Barta's bound for the XXZ model on an 11-site fragment of the body-centred cubic lattice

For 11 spins 1/2, H = Σ (SᵢˣSⱼˣ + SᵢʸSⱼʸ + 0.5 SᵢᶻSⱼᶻ) over 14 bonds: 1–3, 1–4, 2–3, 2–4, 3–5, 3–6, 4–6, 5–7, 7–8, 7–9, 7–10, 8–11, 9–11, 10–11. Bound the lowest energy E with total Sᶻ = 1/2, and the step from E to the lowest energy with Sᶻ = 3/2.

Bounds are rounded outwards (lower ones down, upper ones up) unless marked “about”, and the stars' minima are rounded down. Errors and the step's range come from the printed bounds.

Rotating the sublattice {3,4,7,11} by π about z (Marshall) makes every exchange element −1/2, so E ≥ min Hψ/ψ for any ψ > 0 on the 462 configurations with 5 spins down. If a counts antiparallel bonds, ψ = 1 has Hψ/ψ = 1.75 − 0.75a. As a is at most 13 and averages 14×2×5×6/(11×10) = 84/11, −8 ≤ E ≤ −3.977.

Take ψ = tᵃ with t = 1.24. Exchanging an antiparallel bond's spins adds −½t^(the change in a) to the diagonal energy. The worst configuration at each a:
a | configurations | down spins of the worst | Hψ/ψ
13 | 2 | {3,4,8,9,10} | −1.5 − ½(4t⁻² + 6t⁻³ + 3t⁻⁴) ≥ −5.009
12 | 7 | {3,4,5,7,11} | −1.25 − ½(6t⁻² + 6t⁻³) ≥ −4.775
11 | 14 | {3,4,7,8,9} | −1 − ½(t² + 2t + 1 + 3t⁻³ + 4t⁻⁴) ≥ −5.142
10 | 41 | {1,4,5,7,11} | −0.75 − ½(2t² + 2t + 3t⁻² + 3t⁻³) ≥ −5.290
9 | 66 | {1,4,5,8,9} | −0.5 − ½(t² + 2t + 1 + 2t⁻¹ + 3t⁻²) ≥ −4.791
8 | 95 | {1,4,5,8,11} | −0.25 − ½(2t² + 4t + 2) ≥ −5.268
7 | 136 | {1,4,5,7,8} | −½(t³ + 4t² + 2t) ≥ −5.269
6 | 65 | {1,3,5,7,8} | 0.25 − ½(2t³ + 4t²) ≥ −4.732
5 | 26 | {1,2,3,4,8} | 0.5 − ½(2t² + 2t + 1) ≥ −2.778
4 | 2 | {1,2,3,5,6} | 0.75 − ½(t⁴ + 3t⁻¹) ≥ −1.642
3 | 6 | {1…5} | 1 − ½(t⁴ + t² + t) ≥ −1.571
1 | 2 | {1,2,3,4,6} | 1.5 − ½(t⁴) ≥ 0.317
So E ≥ −5.290.

For comparison, a star of d bonds with Sᶻ = m has its lowest level at −Δ/4 − ½√((d+1)²/4 + (Δ² − 1)m²) if |m| ≤ (d − 1)/2, where Δ = 0.5 is the zz coupling. Its polarized states, at Δd/4, lie higher. H is the sum of the stars of 3 and 4 bonds around {3,4,7,11}, with the minima −0.125 − 4/4 and −0.125 − ½√(2.5² − 0.75×0.5²), so E ≥ −2×1.125 − 2×1.357 = −4.964.

The eigenvector certifies −4.74044 ≤ E ≤ −4.74043. Barta's and Rayleigh's bounds, each optimized, with parameters counted after symmetry and errors relative to that upper end:
  tᵃ (1 parameter): −5.290 (12%) and −4.585 (3.3%)
  a factor per bond and site (6 parameters): −5.111 (7.8%) and −4.600 (3.0%)
  + pairs at distance 2 (10 parameters): −4.790 (1.0%) and −4.7371 (0.070%)
  + all pairs (12 parameters): −4.789 (1.0%) and −4.7371 (0.070%)
Rayleigh's best t is about 1.291, and at its unrounded value Barta's bound is about −5.7.

With 4 spins down, such functions give [−4.59, −4.54829]. So by them alone the step lies between −4.59 + 4.7371 = 0.1471 and −4.54829 + 4.789 = 0.24071. That sector's eigenvector certifies [−4.54868, −4.54867], and the two eigenvectors narrow the difference to [0.19175, 0.19177].